Quantum Max Cut on a tree with 14 vertices

On 14 qubits, hᵢⱼ = (1 − SWAPᵢⱼ)/2 projects on a singlet. Bound the top eigenvalue λ of Σ hᵢⱼ over the 13 edges 1–2, 2–3, 3–4, 3–10, 4–5, 5–6, 6–7, 6–12, 8–9, 9–10, 11–12, 12–13, 13–14.

Bounds are rounded outwards (lower ones down, upper ones up). Percentages come from the printed bounds, and the share of λ that the matching achieves is rounded down.

Any state's score bounds λ from below. A maximum cut, {1,3,5,7,9,12,14} | {2,4,6,8,10,11,13}, takes every edge, and scores 13/2 as a product state. Singlets on the matching 1–2, 3–10, 4–5, 6–7, 8–9, 11–12, 13–14 leave 1/4 on the other edges, and score 7 + 6/4 = 8.5.

From above, a star of d edges has Σh ≤ (d+1)/2, so the positive parts of 2⟨h⟩ − 1 form a fractional matching. Its dual, yᵢ + yⱼ ≥ 1 with y = 1 on {2,4,6,8,10,11,13} (0 elsewhere), gives λ ≤ (13 + 7)/2 = 10.

Squares of Hermitian operators are nonnegative, and expand by h² = h and {hᵢⱼ, hᵢₖ} = (hᵢⱼ + hᵢₖ − hⱼₖ)/2.
  (5 − 4h₁,₂ − 2h₂,₃)² = 25 − 20h₁,₂ − 12h₂,₃ − 4h₁,₃, weight 40
  (7 − 2h₂,₃ − 3h₃,₄ − 5h₃,₁₀)² = 49 − 16h₂,₃ − 22.5h₃,₄ − 32.5h₃,₁₀ − 3h₂,₄ − 5h₂,₁₀ − 7.5h₄,₁₀, weight 20
  (4 − 2h₃,₄ − 3h₄,₅)² = 16 − 9h₃,₄ − 12h₄,₅ − 3h₃,₅, weight 40
  (4 − 3h₄,₅ − 2h₅,₆)² = 16 − 12h₄,₅ − 9h₅,₆ − 3h₄,₆, weight 27
  (7 − 3h₅,₆ − 5h₆,₇ − 2h₆,₁₂)² = 49 − 22.5h₅,₆ − 32.5h₆,₇ − 16h₆,₁₂ − 7.5h₅,₇ − 3h₅,₁₂ − 5h₇,₁₂, weight 25
  (7 − 5h₈,₉ − 4h₉,₁₀)² = 49 − 35h₈,₉ − 30h₉,₁₀ − 10h₈,₁₀, weight 23
  (4 − 3h₃,₁₀ − 2h₉,₁₀)² = 16 − 12h₃,₁₀ − 9h₉,₁₀ − 3h₃,₉, weight 13
  (10 − 3(h₆,₁₂ + h₁₂,₁₃) − 8h₁₁,₁₂)² = 100 − 34.5(h₆,₁₂ + h₁₂,₁₃) − 72h₁₁,₁₂ − 12(h₆,₁₁ + h₁₁,₁₃) − 4.5h₆,₁₃, weight 11
  (8 − 3h₁₂,₁₃ − 7h₁₃,₁₄)² = 64 − 28.5h₁₂,₁₃ − 52.5h₁₃,₁₄ − 10.5h₁₂,₁₄, weight 15
The weighted sum is ≥ 0, with constant 40×25 + 20×49 + 40×16 + 27×16 + 25×49 + 23×49 + 13×16 + 11×100 + 15×64 = 7672. Dropping non-edges, each coefficient of −h should reach 807:
  1–2: 40×20 = 800, short by 7
  2–3: 40×12 + 20×16 = 800, short by 7
  3–4: 20×22.5 + 40×9 = 810
  3–10: 20×32.5 + 13×12 = 806, short by 1
  4–5: 40×12 + 27×12 = 804, short by 3
  5–6: 27×9 + 25×22.5 = 805.5, short by 1.5
  6–7: 25×32.5 = 812.5
  6–12: 25×16 + 11×34.5 = 779.5, short by 27.5
  8–9: 23×35 = 805, short by 2
  9–10: 23×30 + 13×9 = 807
  11–12: 11×72 = 792, short by 15
  12–13: 11×34.5 + 15×28.5 = 807
  13–14: 15×52.5 = 787.5, short by 19.5
Since h ≤ 1, λ ≤ (7672 + 83.5)/807 < 9.6103.

Diagonalization certifies 9.2084 ≤ λ ≤ 9.2085. Measured from the lower end, the stars are 8.6% off and these squares 4.4%. At level k of a hierarchy, a semidefinite program finds the best sum of squares of degree-k polynomials in Paulis or swaps:
  Pauli level 1 (91 moments): λ ≤ 13.0001, 41% off
  swap level 1 (3094 moments, 10 s): λ ≤ 9.2500, 0.45% off
  Pauli level 2 (3094 moments, 22 s): λ ≤ 9.2130, 0.050% off

Uncertified ⟨h⟩ at swap level 1 (in brackets, the top eigenstate): 0.92 (0.93) on 1–2, 0.51 (0.50) on 2–3, 0.56 (0.53) on 3–4, 0.78 (0.79) on 3–10, 0.84 (0.85) on 4–5, 0.55 (0.51) on 5–6, 0.84 (0.87) on 6–7, 0.48 (0.47) on 6–12, 0.87 (0.90) on 8–9, 0.58 (0.55) on 9–10, 0.88 (0.89) on 11–12, 0.49 (0.49) on 12–13, 0.93 (0.94) on 13–14. The relaxation puts 7.507 on the 21 pairs within {5,6,7,11,12,13,14}, where a total spin ≥ 1/2 allows (7 − 1)(7 + 3)/8 = 7.5. That constraint alone gives 9.2497, closing 1% of the gap.

By the printed squares alone, the matching achieves 8.5/9.6103 ≥ 88.4% of λ.